A conformal image of the disc, of degree 9

The region is the image of |z| < 1 under f = z + z²/20 + z³/30 − z⁴/40 − z⁶/30 − z⁷/70 − z⁹/30. Bound the lowest eigenvalue λ of the continuum −∇² with a hard wall.

Bounds are rounded outwards (lower ones down, upper ones up). Gaps and percentages come from the printed bounds.

Here f′ = 1 + z/10 + z²/10 − z³/10 − z⁵/5 − z⁶/10 − 3z⁸/10, and 1/10 + 1/10 + 1/10 + 1/5 + 1/10 + 3/10 ≤ 1, so Re f′ > 0 and f is one-to-one. Pulled back to the disc, with z = r exp(iθ), the problem is −∇²ψ = λ|f′|²ψ. The area is π(1 + 1/200 + 1/300 + 1/400 + 1/150 + 1/700 + 1/100) ≤ 1.02893π, so with j = 2.4048255…, Faber–Krahn gives λ ≥ j²/1.02893 ≥ 5.620. The trial state 1 − r² gives λ ≤ 1/(1/6 + 1/2400 + 1/6000 + 1/12000 + 1/8400 + 1/50400 + 1/11000) ≤ 5.968. The torsion function solves −∇²w₁ = |f′|² term by term:

source | term of w₁ | ∫source×w₁/π
1 | (1 − r²)/4 | 0.126283
r²/100 | (1 − r⁴)/1600 | 0.000422
r⁴/100 | (1 − r⁶)/3600 | 0.000211
r⁶/100 | (1 − r⁸)/6400 | 0.000127
r¹⁰/25 | (1 − r¹²)/3600 | 0.000242
r¹²/100 | (1 − r¹⁴)/19600 | 0.000045
9r¹⁶/100 | (1 − r¹⁸)/3600 | 0.000255
r/5 × cos θ | (r − r³)/40 × cos θ | 0.000434
r³/50 × cos θ | (r − r⁵)/1200 × cos θ | 0.000022
−r⁵/50 × cos θ | −(r − r⁷)/2400 × cos θ | −0.000013
r¹¹/25 × cos θ | (r − r¹³)/4200 × cos θ | 0.000009
r²/5 × cos 2θ | (r² − r⁴)/60 × cos 2θ | 0.000144
−r⁴/50 × cos 2θ | −(r² − r⁶)/1600 × cos 2θ | −0.000009
r⁸/25 × cos 2θ | (r² − r¹⁰)/2400 × cos 2θ | 0.000008
3r¹⁴/50 × cos 2θ | (r² − r¹⁶)/4200 × cos 2θ | 0.000006
−r³/5 × cos 3θ | −(r³ − r⁵)/80 × cos 3θ | 0.000058
−r⁷/25 × cos 3θ | −(r³ − r⁹)/1800 × cos 3θ | 0.000005
r⁹/50 × cos 3θ | (r³ − r¹¹)/5600 × cos 3θ | −0.000002
3r¹³/25 × cos 3θ | (r³ − r¹⁵)/1800 × cos 3θ | −0.000007
−r⁶/25 × cos 4θ | −(r⁴ − r⁸)/1200 × cos 4θ | 0.000001
−r⁸/50 × cos 4θ | −(r⁴ − r¹⁰)/4200 × cos 4θ | 4×10⁻⁷
−2r⁵/5 × cos 5θ | −(r⁵ − r⁷)/60 × cos 5θ | 0.000077
−r⁷/50 × cos 5θ | −(r⁵ − r⁹)/2800 × cos 5θ | 0.000003
3r¹¹/50 × cos 5θ | (r⁵ − r¹³)/2400 × cos 5θ | −0.000005
−r⁶/5 × cos 6θ | −(r⁶ − r⁸)/140 × cos 6θ | 0.000015
−3r¹⁰/50 × cos 6θ | −(r⁶ − r¹²)/1800 × cos 6θ | 0.000003
−3r⁹/50 × cos 7θ | −(r⁷ − r¹¹)/1200 × cos 7θ | 0.000001
−3r⁸/5 × cos 8θ | −(r⁸ − r¹⁰)/60 × cos 8θ | 0.000056

The last column adds up to m₁ ≤ 0.12840. The disc with the same torsional rigidity πm₁ has a lower level (Kohler-Jobin), so λ ≥ j²/√(8m₁) ≥ 5.7061. Iterate −∇²wₙ₊₁ = |f′|²wₙ exactly, with mₙ = ∫|f′|²wₙ/π and m₀ = area/π. Then wₙ has the energy m₂ₙ₋₁/m₂ₙ, an upper bound, and the variance m₂ₙ₋₂/m₂ₙ − (m₂ₙ₋₁/m₂ₙ)². From below, Payne–Rayner's (∫ψ)² ≥ (4π/λ)∫ψ² gives λ²ⁿ⁺¹ ≥ 4/m₂ₙ, and Temple can use λ₂ ≥ 11.2, twice Faber–Krahn's bound (Krahn–Szegő).

n | m₂ₙ₋₁ | m₂ₙ | variance | Payne–Rayner | Temple | upper | Temple's gap/upper | time so far
1 | 0.1283912 | 0.02153294 | 12.23 | 5.7058 | 3.627 | 5.963 | 39% | 7 ms
2 | 0.003729089 | 0.0006491845 | 0.173 | 5.7271 | 5.712 | 5.7443 | 0.56% | 60 ms
3 | 0.0001131215 | 1.971513×10⁻⁵ | 0.0059 | 5.7303 | 5.7367 | 5.73781 | 0.019% | 0.2 s

The best mixtures of the first two, three and four iterates put λ in [5.723, 5.739], [5.737516, 5.737557] and [5.737554, 5.737555]. Against the last upper bound, Faber–Krahn is 2.0% too low, and Kohler-Jobin 0.55%.